Laser alignment of 4-fluoroisoxazole at 30 GW/cm²

Treat 4-fluoroisoxazole (SMILES Fc1cnoc1) as a rigid rotor with polarizabilities 7.14, 7.73 and 4.29 Å³ along its principal axes of inertia a, b and c (B3LYP/def2-SVPD), in a linearly polarized, nonresonant laser. With no angular momentum about the polarization, a state is a function of the polarization's direction n = (x, y, z) in that frame. In GHz, with L = −i n×∇ on the unit sphere, rounded rotational constants, a coupling of 0.3163 per Å³·GW/cm² and an isotropic shift dropped,

H = 9.56 L_x² + 3.51 L_y² + 2.57 L_z² − 27x² − 32.6y².

Ignoring nuclear spin, bound the ground level E, the distance δ to the lowest level that is odd under n → −n, and the alignment ⟨y²⟩. All claims are about this model, not about experiment.

Bounds, including derived ones, are rounded outwards (lower ones down, upper ones up). Percentages come from the printed numbers.

Write X = x², Y = y² and Z = z², so that X + Y + Z = 1. Since ‖(iL_x − w·yz)ψ‖² ≥ 0, L_x² ≥ w(Z − Y) − w²YZ for any real w, and cyclically for the other axes. The choices w = (−1.084, 1.58, 0.25) give

9.56 L_x² ≥ −10.36304(Z − Y) − 11.23353536YZ,
3.51 L_y² ≥ 5.5458(X − Z) − 8.762364ZX,
2.57 L_z² ≥ 0.6425(Y − X) − 0.160625XY,

so H ≥ U ≈ −22.0967X − 21.5945Y − 15.9088Z − 11.2335YZ − 8.7624ZX − 0.1606XY. A quadratic on a triangle is lowest at a corner, or at a stationary point of an edge or of the inside. The corners give −22.0967, −21.5945 and −15.9088, and the stationary points −22.2794 at (0, 0.753, 0.247) and −22.2858 at (0.853, 0, 0.147). Hence E ≥ −22.286, where the potential alone gives −32.6.

The table shows what each square is worth, with the other w's optimized again. If the w's add to zero, U is the local energy of the exponential of a quadratic form, as in Barta's method. Slack is the distance to the best upper bound below, −21.586020404, relative to the zero-point energy 11.0.

choice | bound | slack
all three free | −22.286 | 6.4%
sum zero: (−1.187, 1.24, −0.053) | −22.513 | 8.4%
without 9.56 L_x² | −27.58 | 54%
without 3.51 L_y² | −23.94 | 21%
without 2.57 L_z² | −22.459 | 7.9%

From above, a constant has energy −59.6/3, so E ≤ −19.866, too high by 16% of the zero-point energy. To converge, keep the spherical harmonics of one parity up to degree J (Ritz's upper bound), and among the rest replace the potential by −32.6. That lowers H and leaves only degree J + 2 coupled, while higher degrees lie above 2.57(J + 4)(J + 5) − 32.6.

J (even, odd) | E | odd level | δ | time
0, 1 | [−22.9, −19.8] | [−17.55, −16.63] | [2.2, 6.3] | 10 ms
2, 3 | [−21.590, −21.569] | [−17.2751, −17.2710] | [4.293, 4.319] | 10 ms
4, 5 | [−21.586024, −21.585985] | [−17.2744818, −17.2744767] | [4.31150, 4.31155] | 10 ms
6, 7 | [−21.586020431, −21.586020404] | [−17.274481375, −17.274481371] | [4.31153, 4.31154] | 20 ms

This passes the three squares at J = 2. Without the laser δ would be 6.08, so it is now 0.71 of that. E is concave in the coefficient 32.6 of −y², with slope −⟨y²⟩. It is at least −21.47432 at 32.3 and −21.6985 at 32.9, and at most −21.58602 midway. So (−21.47432 + 21.58602)/0.3 ≤ ⟨y²⟩ ≤ (−21.58602 + 21.6985)/0.3, and the b axis of 4-fluoroisoxazole has 0.3723 ≤ ⟨y²⟩ ≤ 0.3750. The last Ritz state has means (0.4, 0.374, 0.226) for (X, Y, Z), uncertified.

Gaps and ratios use the printed bounds unless stated. Intermediate decimals and uncertified values are each rounded from full precision.